Ising model on the edge-centred cubic lattice, with J₁, J₂ and h

The infinite edge-centred cubic lattice consists of the integer points (x, y, z) with no odd coordinate (type A) or one (type B), with metric R² = x² + y² + z². Each site has a spin σ = ±1, and H = Σ J σᵢσⱼ − Σ h σᵢ, counting each pair once, with couplings labelled by symmetry class.

class | R² | example | pairs per site
1 | 1 | (0,0,0) to (1,0,0), A–B | 3/2
2 | 2 | (1,0,0) to (0,1,0), B–B | 3

Bound the ground-state energy per site, E₀, for (J₁, J₂, h) = (−3, 1, 1), (3, 2, 2) and (−4, 1, 1).

With spatial averages M = ⟨σ⟩ and C = ⟨σᵢσⱼ⟩, the energy per site is E = (3/2)J₁C₁ + 3J₂C₂ − (1/4)hM_A − (3/4)hM_B. An inequality that holds in every state of a small cluster can be averaged over all the cluster's symmetry images. That makes it a linear constraint on these moments in any configuration, periodic or not. Below, a, b, c, … are the values on a cluster's sites, in order, and brackets give the classes of their pairs. Each step adds a constraint that the last optimum violates, and minimizes E again. The steps were picked from a wider search, with the final certificate known.

For (−3, 1, 1), E = −(1/4)M_A − (3/4)M_B − (9/2)C₁ + 3C₂. Term by term, E ≥ −17/2 at the moments (M_A, M_B, C₁, C₂) = (1, 1, 1, −1).
On the pair a (1,0,0), b (0,1,0) [types BB; in class 2], L₁ = ⟨(1−a)(1−b)⟩ = 1 − 2M_B + C₂ ≥ 0. It was −2 at the last optimum; now linear programming gives E ≥ −31/4 at (1, 0, 1, −1).
On (0,0,0), (1,0,0) [types AB; in class 1], L₂ = ⟨(1−a)(1+b)⟩ = 1 − M_A + M_B − C₁ ≥ 0. It was −1; now E ≥ −15/2 at (0, 0, 1, −1).
On the right triangle a (0,0,0), b (1,0,0), c (0,1,0) [types ABB; ab, ac in class 1; bc in 2], ⟨(b+c−a)²⟩ = 3 − 4C₁ + 2C₂ ≥ 1, as the sum is odd, so L₃ = 1 − 2C₁ + C₂ ≥ 0. It was −2; now E ≥ −13/4 at (1, 0, 0, −1).
On (1,0,0), (0,1,0), (0,0,1) [types BBB; all pairs in class 2], (a+b+c)² ≥ 1 gives L₄ = 1 + 3C₂ ≥ 0. It was −2; now E ≥ −3 at (1, 1/3, 1/3, −1/3).
The certificate is E + 3 = (3/8)L₁ + (9/4)L₃ + (1/8)L₄ + (1/4)(1 − M_A), in which no term is negative. From above, a search of periodic cells suggests σ = −1 only where y ≡ 1 mod 2 (4-site cell). Per cell 2 of 6 and 8 of 12 pairs are antiparallel, which matches the optimum, so E₀ = −3.
Relative to the ordering energy (a uniformly random configuration’s energy minus this one’s), 3, the gap went 183%, 158%, 150%, 8.3%, 0, and dropping one constraint reopens it to 17% (L₁), 94% (L₃) or 8.3% (L₄). For general couplings the multipliers are 3h/8 on L₁, −3J₁/4 on L₃, (2J₁ + 8J₂ − h)/8 on L₄ and h/4 on (1 − M_A). Varying h alone, the proof holds for 0 ≤ h ≤ 2. Above 2 the structure is beaten by σ = +1 everywhere, with moments (1, 1, 1, 1).

For (3, 2, 2), E = −(1/2)M_A − (3/2)M_B + (9/2)C₁ + 6C₂. With L₁ to L₄, E ≥ −15/2 at (1, 1/3, −1, −1/3).
On the sites of L₂, L₅ = ⟨(1−a)(1−b)⟩ = 1 − M_A − M_B + C₁ ≥ 0. It was −4/3; now E ≥ −41/6 at (−1/3, 1/3, −1, −1/3).
On the sites of L₃, (a+b+c)² ≥ 1 gives L₆ = 1 + 2C₁ + C₂ ≥ 0. It was −4/3; now E ≥ −25/6 at (1/3, 1/3, −1/3, −1/3).
On the tetrahedron a (0,0,0), b (1,0,0), c (0,1,0), d (0,0,1) [types ABBB; ab, ac, ad in 1; bc, bd, cd in 2], ⟨(a+b+c+d−1)²⟩ = 5 − 2M_A − 6M_B + 6C₁ + 6C₂ ≥ 1, so L₇ = 2 − M_A − 3M_B + 3C₁ + 3C₂ ≥ 0. It was −4/3; now E ≥ −7/2 at (1, −1/3, −1/3, −1/3).
The certificate is E + 7/2 = L₄ + (3/2)L₆ + (1/2)L₇. Take σ = −1 only where y + z ≡ 0 mod 2 (4-site cell). Per cell 4 of 6 and 8 of 12 pairs are antiparallel, and the moments are (−1, 1/3, −1/3, −1/3), so E₀ = −7/2.
Relative to the ordering energy, 7/2, the gap went 114%, 95%, 19%, 0, and dropping one constraint reopens it to 57% (L₄), 57% (L₆) or 19% (L₇).

For (−4, 1, 1), E = −(1/4)M_A − (3/4)M_B − 6C₁ + 3C₂. With L₁ to L₇, E ≥ −4 at (1, 1, 1, 1).
The certificate is E + 4 = (3/8)L₁ + (21/8)L₃ + (1/4)(1 − M_A) + (3/4)(1 − C₁). Take σ = +1 everywhere. Per cell 0 of 6 and 0 of 12 pairs are antiparallel, which matches the optimum, so E₀ = −4.
Relative to the ordering energy, 4, dropping one constraint reopens the gap to 83% (L₃). Dropping just L₁ costs nothing. As C₂ = 1 + L₃ − 2(1 − C₁), and C₂ ≤ 1 always, any configuration within ε of E₀ has 1 − (8/3)ε ≤ C₂ ≤ 1.

The searches whose results were kept took under 0.01 s, with candidate clusters and inequalities already listed.